Contact forces on a line: energy bounds for AAB, AAAB, AAAAB and AAAAAB with masses 1 : 3

Particles on a continuous line, at zero total momentum, have H = Σpᵢ²/2mᵢ − Σgᵢⱼ δ(xᵢ − xⱼ), with ħ = 1, masses m_A = 1 and m_B = 3, and couplings g_AA = 1 and g_AB = 3. Like particles are bosons. Bound the bottom E of the spectrum of AAB, AAAB, AAAAB and AAAAAB, and test its stability.

Bounds given as decimals are rounded outwards (lower ones down, upper ones up), and decimal values of ε down. Percentages come from the printed numbers.

Pairs. If the kinetic energy is shared out as Σaᵢⱼpᵢⱼ², with pᵢⱼ conjugate to xᵢ − xⱼ, each attractive pair contributes at least −g²/4a. With μ the reduced mass, the naive a = 1/[2μ(N − 1)], for N particles, drops the pairs' overall motion, and Hall and Post's a = (mᵢ + mⱼ)/(2μΣm) does not. Their optimized version also mixes spectators' momenta into each pᵢⱼ (particles are numbered alphabetically). Percentages are gaps to the best upper bound, relative to its size.
For AAB, the attractive pairs AA and AB get a = (1/2, 1/3) and E ≥ −1/2 + 2 × (−27/4) = −14 (71%), or a = (2/5, 8/15) and E ≥ −5/8 + 2 × (−135/32) = −145/16 (11%). With p₁₂ = (p₁ − p₂)/2 and p₁₃ = (p₁ − p₃)/2 − (3/10)p₂, the shares can be a = (0.2592, 0.5787), rounded down, and E ≥ −8.741 (6.8%).
For AAAB, the attractive pairs AA and AB get a = (1/3, 2/9) and E ≥ 3 × (−3/4) + 3 × (−81/8) = −261/8 (122%), or a = (1/3, 4/9) and E ≥ 3 × (−3/4) + 3 × (−81/16) = −279/16 (19%). With p₁₂ = (p₁ − p₂)/2 and p₁₄ = (p₁ − p₄)/2 − (11/36)(p₂ + p₃), the shares can be a = (0.2181, 0.5184), rounded down, and E ≥ −16.46 (12%).
For AAAAB, the attractive pairs AA and AB get a = (1/4, 1/6) and E ≥ 6 × (−1) + 4 × (−27/2) = −60 (160%), or a = (2/7, 8/21) and E ≥ 6 × (−7/8) + 4 × (−189/32) = −231/8 (25%). With p₁₂ = (p₁ − p₂)/2 and p₁₅ = (p₁ − p₅)/2 − (4/13)(p₂ + p₃ + p₄), the shares can be a = (0.19393, 0.46916), rounded down, and E ≥ −26.92 (16%).
For AAAAAB, the attractive pairs AA and AB get a = (1/5, 2/15) and E ≥ 10 × (−5/4) + 5 × (−135/8) = −775/8 (187%), or a = (1/4, 1/3) and E ≥ 10 × (−1) + 5 × (−27/4) = −175/4 (30%). With p₁₂ = (p₁ − p₂)/2 and p₁₆ = (p₁ − p₆)/2 − (4/13)(p₂ + p₃ + p₄ + p₅), the shares can be a = (0.17769, 0.42596), rounded down, and E ≥ −40.49 (20%).

Orderings. Cut space into the orderings of the particles, and split each contact's g into shares y and y′ for the two orderings that meet there. In one ordering, give the particles numbers u that step up by y from left to right. Completing the squares |∂ᵢΨ + 2mᵢuᵢΨ|², with Σmu shifted to 0, absorbs those shares and leaves the energy ε = −2[Σmu² − (Σmu)²/Σm], so E ≥ min ε. One choice is y = g/2. Another is Barta's, 2mᵢuᵢ = −∂ᵢ ln ψ for ψ = exp(−Σκᵢⱼ|xᵢ − xⱼ|) with κ = μg, and then ε is ψ's local energy. Mirror images are counted together.
For AAB, κ = 1/2 (AA) and 9/4 (AB).
ordering | ε for y = g/2 | 2mu from ψ | its ε
AAB | −38/5 | −11/4, −7/4, 9/2 | −139/16
ABA | −9 | −11/4, 0, 11/4 | −121/16
Halving is limited by ABA, where u = (0, 3/2, 3) and E ≥ −2[63/4 − (15/2)²/5] = −9 (9.9%). Barta's choice is limited by AAB, and gives E ≥ −139/16 (6.1%).
For AAAB, κ = 1/2 (AA) and 9/4 (AB).
ordering | ε for y = g/2 | 2mu from ψ | its ε
AAAB | −13 | −13/4, −9/4, −5/4, 27/4 | −259/16
AABA | −47/3 | −13/4, −9/4, 9/4, 13/4 | −223/16
Halving is limited by AABA, where u = (0, 1/2, 2, 7/2) and E ≥ −2[49/2 − 10²/6] = −47/3 (6.7%). Barta's choice is limited by AAAB, and gives E ≥ −259/16 (10%).
For AAAAB, κ = 1/2 (AA) and 9/4 (AB).
ordering | ε for y = g/2 | 2mu from ψ | its ε
AAAAB | −139/7 | −15/4, −11/4, −7/4, −3/4, 9 | −209/8
AAABA | −166/7 | −15/4, −11/4, −7/4, 9/2, 15/4 | −91/4
AABAA | −25 | −15/4, −11/4, 0, 11/4, 15/4 | −173/8
Halving is limited by AABAA, where u = (0, 1/2, 2, 7/2, 4) and E ≥ −2[81/2 − 14²/7] = −25 (8.2%). Barta's choice is limited by AAAAB, and gives E ≥ −209/8 (13%).
For AAAAAB, κ = 1/2 (AA) and 9/4 (AB).
ordering | ε for y = g/2 | 2mu from ψ | its ε
AAAAAB | −455/16 | −17/4, −13/4, −9/4, −5/4, −1/4, 45/4 | −155/4
AAAABA | −535/16 | −17/4, −13/4, −9/4, −5/4, 27/4, 17/4 | −137/4
AAABAA | −575/16 | −17/4, −13/4, −9/4, 9/4, 13/4, 17/4 | −32
Halving is limited by AAABAA, where u = (0, 1/2, 1, 5/2, 4, 9/2) and E ≥ −2[225/4 − (35/2)²/8] = −575/16 (6.6%). Barta's choice is limited by AAAAAB, and gives E ≥ −155/4 (15%).

Best shares. Maximizing min ε, with y + y′ ≥ g at each contact, is a convex problem, whose solution is rounded here. The last column compares its multipliers with the orderings' probabilities in the best one-term trial state, each rounded so that they add up to 1. For AAB:
ordering | y | ε | probability
AAB | 0.5, 1.569 | −8.1911 | 0.567 / 0.560
ABA | 1.431, 1.431 | −8.1911 | 0.433 / 0.440
So E ≥ −8.1911 (0.062%, 0.05 s).
For AAAB:
ordering | y | ε | probability
AAAB | 0.5, 0.5, 1.637 | −14.71 | 0.349 / 0.333
AABA | 0.5, 1.5, 1.363 | −14.70 | 0.651 / 0.667
So E ≥ −14.71, and with six decimals in y, E ≥ −14.696 (0.11%, 0.01 s).
For AAAAB:
ordering | y | ε | probability
AAAAB | 0.5, 0.5, 0.5, 1.703 | −23.14 | 0.228 / 0.212
AAABA | 0.5, 0.5, 1.568, 1.297 | −23.15 | 0.480 / 0.486
AABAA | 0.5, 1.432, 1.432, 0.5 | −23.14 | 0.292 / 0.302
So E ≥ −23.15, and with six decimals in y, E ≥ −23.138 (0.12%, 0.02 s).
For AAAAAB:
ordering | y | ε | probability
AAAAAB | 0.5, 0.5, 0.5, 0.5, 1.77 | −33.78 | 0.155 / 0.138
AAAABA | 0.5, 0.5, 0.5, 1.635, 1.23 | −33.77 | 0.356 / 0.352
AAABAA | 0.5, 0.5, 1.5, 1.365, 0.5 | −33.77 | 0.489 / 0.510
So E ≥ −33.78, and with six decimals in y, E ≥ −33.768 (0.13%, 0.02 s).

Upper bounds. The state exp(−Σ c × gap between neighbours) is continuous if each rate c depends only on the two groups that the gap separates, and an ordering then has weight Π1/c, as does its mirror image.
For AAB, ψ has c = 11/4 (A|AB) and 9/2 (B|AA), and the weighted mean of its ε gives E ≤ −8.181. Rates (2.8, 4.4) give −8.1834, and a sum of six such terms gives −8.1860 (0.2 s).
For AAAB, ψ has c = 13/4 (A|AAB), 27/4 (B|AAA) and 11/2 (AA|AB), and the weighted mean of its ε gives E ≤ −14.66. Rates (3.3, 6.6, 5.5) give −14.678, and a sum of six such terms gives −14.680 (0.5 s).
For AAAAB, ψ has c = 15/4 (A|AAAB), 9 (B|AAAA), 13/2 (AA|AAB) and 33/4 (AB|AAA), and the weighted mean of its ε gives E ≤ −1847/80. Rates (3.8, 8.7, 6.6, 8.2) give −23.104, and a sum of six such terms gives −23.111 (1.8 s).
For AAAAAB, ψ has c = 17/4 (A|AAAAB), 45/4 (B|AAAAA), 15/2 (AA|AAAB), 11 (AB|AAAA) and 39/4 (AAA|AAB), and the weighted mean of its ε gives E ≤ −539/16. Rates (4.3, 11, 7.6, 11, 9.8) give −33.710, and a sum of six such terms gives −33.725 (1.4 s).

Result. The same method bounds the fragments, whose energies are the break-up thresholds. For AAB, −8.1911 ≤ E ≤ −8.1860. The thresholds obey E(AB) ≥ −27/8 and E(AA) ≥ −1/4, so AAB is stable by at least 4.8. For AAAB, −14.696 ≤ E ≤ −14.680. The thresholds obey E(AAB) ≥ −8.192, E(AB) + E(AA) ≥ −3.625 and E(AAA) ≥ −1.000, so AAAB is stable by at least 6.4. For AAAAB, −23.138 ≤ E ≤ −23.111. The thresholds obey E(AAAB) ≥ −14.696, E(AAB) + E(AA) ≥ −8.442, E(AAA) + E(AB) ≥ −4.375 and E(AAAA) ≥ −2.500, so AAAAB is stable by at least 8.4. For AAAAAB, −33.768 ≤ E ≤ −33.725. The thresholds obey E(AAAAB) ≥ −23.138, E(AAAB) + E(AA) ≥ −14.946, E(AAB) + E(AAA) ≥ −9.192 and E(AAAA) + E(AB) ≥ −5.875, and the rest are no lower than the last, so AAAAAB is stable by at least 10.